Certifying the spin gap of an acyclic C₁₀H₁₂ hydrocarbon in the Hubbard model

The molecule is C₁₀H₁₂, with the SMILES C=CC=C(C=C)C(=C)C=C. Its 10 carbons, numbered in that order, have one π orbital each, and the nine bonds are 1–2–3–4–5–6, 7–8, 9–10, 4–7 and 7–9. The Hamiltonian is H = −t Σ hᵢⱼ + U Σ nᵢ↑nᵢ↓, where hᵢⱼ = Σσ (c†ᵢσ cⱼσ + h.c.) hops along a bond. Here t = 1 and U = 1.5, so energies are in units of t.

For 10 π electrons in this finite lattice model, E(S) is the lowest energy with total spin S. Which spin lies lowest, and by how much?

Bounds are rounded outwards (lower ones down, upper ones up). Gaps and percentages come from the rounded numbers.

The Hückel levels are ±2.1507, ±1.5049, ±1.2209, ±0.6987 and ±0.3622, so 10 free electrons close a shell below a gap of 0.7244. Atom by atom, the frontier orbitals are (0.49, 0.18, −0.42, −0.33, 0.14, 0.38, 0.17, 0.46, −0.07, −0.19) at −0.3622 and (0.49, −0.18, −0.42, 0.33, 0.14, −0.38, 0.17, −0.46, 0.07, −0.19) at 0.3622. Atoms 1, 3, 5, 7 and 10 form one sublattice, against five in the other, so Lieb's theorem gives S = 0, but not the size of the gap. The table has the first four of the six possible spins.

S | multiplets | free electrons | E(S) ≤ (Lanczos vector)
0 | 19,404 | −11.87 | −8.649
1 | 29,700 | −11.15 | −8.121
2 | 12,375 | −9.75 | −7.140
3 | 1,925 | −7.31 | −5.352

The trial states suggest Δ = E(1) − E(0) ≈ 0.528, but a positive lower bound on Δ needs a lower bound on E(1) above −8.649. We minimize ⟨H⟩ over moments for which ⟨A†B⟩ is a positive semidefinite matrix, and verify the dual solution in interval arithmetic. The sector enters as ⟨A†Z⟩ = 0 for Z = Σnᵢ − 10 and the total Sᶻ − S and S⁺, which annihilate a multiplet's top state. Moments are averaged over particle–hole conjugation. Rung 0 draws A and B from 1, cᵢσ, nᵢ, nᵢ↑nᵢ↓, cᵢ↑cᵢ↓ and the spins Sᵢ, and each later rung adds a family, all together with adjoints, spin-rotated images and i ↔ j.

rung | added | moments | seconds | E(0) ≥ | E(1) ≥ | Δ ≥ | Δ ≤
0 | – | 215 and 380 | 0.2 | −11.875 | −11.151 | −2.502 | 3.754
1 | nᵢ↓cᵢ↑ on the 10 atoms | 280 and 515 | 0.3 | −8.902 | −8.442 | 0.207 | 0.781
2 | Sᶻᵢcⱼ↑ + S⁻ᵢcⱼ↓ on the 9 bonds | 486 and 957 | 1.5 | −8.747 | −8.256 | 0.393 | 0.626
3 | Sᶻᵢcₖ↑ + S⁻ᵢcₖ↓ on the 10 pairs i, k two bonds apart | 871 and 1764 | 5.5 | −8.694 | −8.220 | 0.429 | 0.573
4 | c†ᵢσ cⱼσ′ and cᵢσ cⱼσ′ on the 9 bonds | 1099 and 2284 | 12 | −8.691 | −8.212 | 0.437 | 0.570
5 | c†ⱼ↓cᵢ↑cᵢ↓ on the 9 bonds | 1495 and 3130 | 21 | −8.684 | −8.182 | 0.467 | 0.563
6 | nᵢcⱼ↑ on the 9 bonds | 1995 and 4184 | 49 | −8.669 | −8.160 | 0.489 | 0.548

Rung 1 is the first to prove Δ > 0, and the last bracket is 11% as wide as the expected gap. For the other spins, rung 1 without the condition on S⁺ gives E(S) ≥ −7.368 for all S ≥ 2. So the ground state is a singlet, and these bounds put every other spin at least 0.489 higher. The differences of each rung's two lower bounds, 0.460, 0.491, 0.474, 0.479, 0.502 and 0.509 from rung 1 on, are only estimates. At rung 3, a rotation-invariant mixture with only ⟨S²⟩ ≥ 2 has 871 moments and gives E(1) ≥ −8.692, a loss of 0.472. Keeping Sᶻ = 1 but dropping the condition on S⁺ gives −8.221, a loss of 0.001.

Some uncertified moments at rung 6, beside the trial states', are:

moment | S = 0, optimum | S = 0, trial | S = 1, optimum | S = 1, trial
⟨Sᶻ₁⟩ | 0.000 | 0.000 | 0.270 | 0.284
⟨Sᶻ₂⟩ | 0.000 | 0.000 | −0.009 | −0.014
⟨Sᶻ₃⟩ | 0.000 | 0.000 | 0.185 | 0.196
⟨Sᶻ₄⟩ | 0.000 | 0.000 | 0.108 | 0.118
⟨Sᶻ₅⟩ | 0.000 | 0.000 | −0.007 | −0.016
⟨Sᶻ₆⟩ | 0.000 | 0.000 | 0.168 | 0.170
⟨Sᶻ₇⟩ | 0.000 | 0.000 | 0.005 | −0.004
⟨Sᶻ₈⟩ | 0.000 | 0.000 | 0.238 | 0.245
⟨h₁₂⟩ | 1.618 | 1.633 | 1.269 | 1.258
⟨h₂₃⟩ | 0.979 | 0.966 | 1.293 | 1.317
⟨h₃₄⟩ | 1.373 | 1.390 | 0.830 | 0.785
⟨h₄₅⟩ | 0.856 | 0.848 | 1.049 | 1.047
⟨h₄₇⟩ | 0.797 | 0.778 | 1.019 | 1.034
⟨h₅₆⟩ | 1.678 | 1.687 | 1.465 | 1.486
⟨h₇₈⟩ | 1.527 | 1.548 | 1.217 | 1.237
⟨h₇₉⟩ | 0.803 | 0.794 | 0.865 | 0.830
electrons per orbital at −0.6987 | 1.924 | 1.925 | 1.861 | 1.899
electrons per orbital at −0.3622 | 1.861 | 1.888 | 1.073 | 1.033
electrons per orbital at 0.3622 | 0.139 | 0.112 | 0.927 | 0.967
electrons per orbital at 0.6987 | 0.076 | 0.075 | 0.139 | 0.102

For other values of U the first rungs give these lower bounds on Δ.

U | E(0) ≤ | E(1) ≤ | difference | rung 1 | rung 2 | rung 3 | rung 4
1 | −9.609 | −9.026 | 0.583 | 0.399 | 0.503 | 0.527 | 0.532
2 | −7.798 | −7.320 | 0.478 | 0.033 | 0.294 | 0.341 | 0.350
4 | −5.337 | −5.003 | 0.334 | −0.398 | 0.032 | 0.127 | 0.134
8 | −3.057 | −2.864 | 0.193 | −0.514 | −0.098 | 0.038 | 0.040
16 | −1.593 | −1.492 | 0.101 | −0.351 | −0.082 | 0.026 | 0.026